Closed-walk bounds for the Γ-matrix Kitaev model on a modulated square lattice, K = (3, 1, 2, 2)

Spins 3/2, each with five anticommuting Hermitian matrices Γ that square to 1, sit on an infinite square lattice with a periodic pattern of couplings. Its 2D cell has four sites (A1, A2, B, C), and B(1,1) is B shifted by (1,1) cells. Each cell's eight bonds form four symmetry classes:
class 1, K₁ = 3: A1–B(1,1), A2–B (making three-site paths)
class 2, K₂ = 1: A1–A2, A1–A2(1,0) (making chains)
class 3, K₃ = 2: B–C, B–C(−1,0) (making chains)
class 4, K₄ = 2: A1–C, A2–C(0,1) (making three-site paths)
A site uses a different Γ for each of its bonds in H = Σ K ΓᵢΓⱼ. Bound the ground-state energy per site, e, without assuming a flux sector.

Bounds are rounded outwards (lower ones down, upper ones up), and any percentage after “over” down. Gaps come from the printed bounds.

Kitaev's mapping turns H into free Majorana fermions with conserved bond signs uᵢⱼ = −uⱼᵢ = ±1. For the best signs, e = −⟨|ε|⟩/2, averaged over the eigenvalues ε of Mᵢⱼ = iKuᵢⱼ. Row sums show |ε| ≤ 10. The moments μₙ = ⟨εⁿ⟩ count closed walks, and odd loops cancel against their reverses. Let w₁, w₂, w₃, w₄, w₅ be the mean product of iu around these loops, from −1 (π flux) to 1:
w₁: A1–A2–B–C, four squares a cell
w₂: A1–C–B–A2–C(0,1)–B(1,1), two hexagons a cell
w₃: A1–A2–B–C–B(1,0)–A2(1,0), two hexagons a cell
w₄: A1–A2–C(0,1)–A1(0,1)–A2(1,1)–B(1,1), two hexagons a cell
w₅: A1–C–B(1,0)–C(1,0)–A1(1,0)–A2(1,0), two hexagons a cell
With ΣK² = 15 at A1, 26 at B and 16 at C,
  μ₂ = 18
  μ₄ = 577 + 96w₁
  μ₆ = 21447 + 7776w₁ + 864w₂ + 216w₃ + 216w₄ + 96w₅
  μ₈ = 857095 + 490560w₁ + 93312w₂ + 25632w₃ + 22464w₄ + 12032w₅ + 34372v
where −1 ≤ v ≤ 1 averages the 36 further loops a cell that 8 steps can trace.

Cauchy–Schwarz gives e ≥ −√μ₂/2 ≥ −2.1214. An even polynomial that touches t = |ε| from above at 3 and 6 uses more:
  32076 + 6075t² − 108t⁴ + t⁶ − 26244t = (t − 3)²(t − 6)²(99 + 18t + t²) ≥ 0.
Averaging gives 26244⟨|ε|⟩ ≤ 100557 − 2592w₁ + 864w₂ + 216w₃ + 216w₄ + 96w₅, which is at most 104541, at w₁ = −1, w₂ = 1, w₃ = 1, w₄ = 1 and w₅ = 1. So e ≥ −34847/17496 > −1.9918.

For a trial sector, take u = 1 along each bond as listed, but −1 on A1–B(1,1), repeated in every cell. Then w₁ = −1, w₂ = 1, w₃ = 1, w₄ = 1 and w₅ = 1, and this sector has μ₄ = 481 and μ₆ = 15063. Hölder's inequality gives e ≤ −√(μ₂³/μ₄)/2 ≤ −1.7410, and polynomials under |ε| of degree 8 and 60 give −1.8855 and −1.9609. An uncertified band sum is −1.9614.

Any even polynomial above |ε| on [0, 10] bounds e from below once every loop is given its worst flux. A linear program picks one of each degree, and Sturm's theorem checks it. The last two columns describe the uncertified optimum, and like the gap they use the loop relations.
degree | loop types | e ≥ | with loop relations | relative gap to −1.9609 | touches at t | w₁, w₂, w₃, w₄
2 | 0 | −2.1214 | −2.1214 | 8.2% | 4.2 | –
4 | 1 | −2.0737 | −2.0737 | 5.8% | 4.0, 10.0 | −1
6 | 5 | −1.9899 | −1.9899 | 1.5% | 2.8, 5.8 | −1, 1, 1, 1
8 | 17 | −1.9899 | −1.9848 | 1.2% | 2.6, 5.7, 10.0 | −1, 1, 1, 1
10 | 65 | −1.9899 | −1.9718 | 0.56% | 2.2, 4.8, 6.3 | −1, 1, 1, 1
The 2410 loop relations at degree 10 are among the linear inequalities that follow when two loops' signs fix that of a third.

The best lower bound is the table's entry for degree 10 with loop relations, from a separate polynomial that isn't printed. So −1.9718 ≤ e ≤ −1.9609. At degree 10 with the loop relations, w₁ ≥ −0.83 would force e ≥ −1.9608, so over 91% of those squares have π flux; and w₂ ≤ 0.79 would force e ≥ −1.9608, so over 89% of those hexagons have zero flux; and w₃ ≤ 0.7 would force e ≥ −1.9605, so over 85% of those hexagons have zero flux. Only w₁, w₂ and w₃ were tested in this way.